A Delsarte–Yudin test of the axes through an extended cyclic code of length 13 and dimension 3 over GF(5) as a ground state of 1/r² on ℝP⁵¹

N = 125 undirected axes in ℝ⁵² act as classical particles. Two at an angle θ have the distance r = sin θ. The energy E sums 1/r² over all 7750 pairs, and E₀ is its minimum. The candidate is the axes through the sequences of length 12 over GF(5) that obey the linear recurrence with characteristic polynomial z³ + 2z² + z + 1, each followed by its sum, with each symbol replaced by a vertex of a regular simplex in ℝ⁴ centred at 0 and the whole vector normalized.

Bounds are rounded outwards (lower ones down, upper ones up). Unlike other decimals, differences from a bound (also as percentages) use its printed value, and shares of the slack are rounded so that they add up.

Words that differ in w places have the inner product 1 − (5/52)w. The code is linear, and listing it gives each word's partners as 12 at w = 8, 48 at w = 10, 48 at w = 11, 12 at w = 12, 4 at w = 13. For axes these inner products are squared.

With t = cos²θ, a pair has f(t) = 1/(1 − t). The zonal polynomials of ℝP⁵¹ are P₁ = (52t − 1)/51, P₂ = (1008t² − 108t + 1)/901, P₃ = (12992t³ − 3248t² + 168t − 1)/9911, … Decimals are calculated from unrounded values, and then rounded.
t | partners n | f | P₁ | P₂ | P₃
1/676 | 48 | 676/675 | −4/221 | 0.00093501 | −7.6536×10⁻⁵
9/2704 | 48 | 2704/2695 | −43/2652 | 0.00072331 | −4.8061×10⁻⁵
4/169 | 12 | 169/165 | 1/221 | −0.0011005 | 0.00013410
9/169 | 12 | 169/160 | 23/663 | −0.0021007 | 7.0377×10⁻⁵
1/16 | 4 | 16/15 | 3/68 | −29/14416 | −1/634304
So E/N = ½ Σ n f = 62.73199. The candidate's structure factors S_k = 1 + Σ n P_k are S₁ = 0, S₂ = 1.0331, S₃ = 0.99647, so it's a 1-design. Any configuration's S_k are sums of squares, and for h = Σ c_k P_k,
2E/N = 125c₀ − h(1) + Σ n (f − h) + Σ_(k≥1) c_k S_k.
A bound needs h ≤ f and c₁, c₂, … ≥ 0.

With S₁ = 0 the 124 partners have the mean t = 73/6448, so Jensen's inequality suggests a tangent nearby. At t = 1/88, f = 88/87 and f′ = 7744/7569, so the tangent is h = 33440/32799 + (32912/32799) P₁. The slack f − h = (7744/7569)(t − 1/88)²/(1 − t) is nonnegative on [0, 1). Hence E₀/N ≥ (125c₀ − h(1))/2 = (125 × 33440/32799 − 176/87)/2, and
62.7099 ≤ E₀/N ≤ 62.7320.

These bounds differ by 0.0221, which is 4.1% of the 0.533 saved over random positions. Of the slack, 10.9% comes from t = 1/676, 7.2% from t = 9/2704, 4.3% from t = 4/169, 51.7% from t = 9/169 and 25.9% from t = 1/16.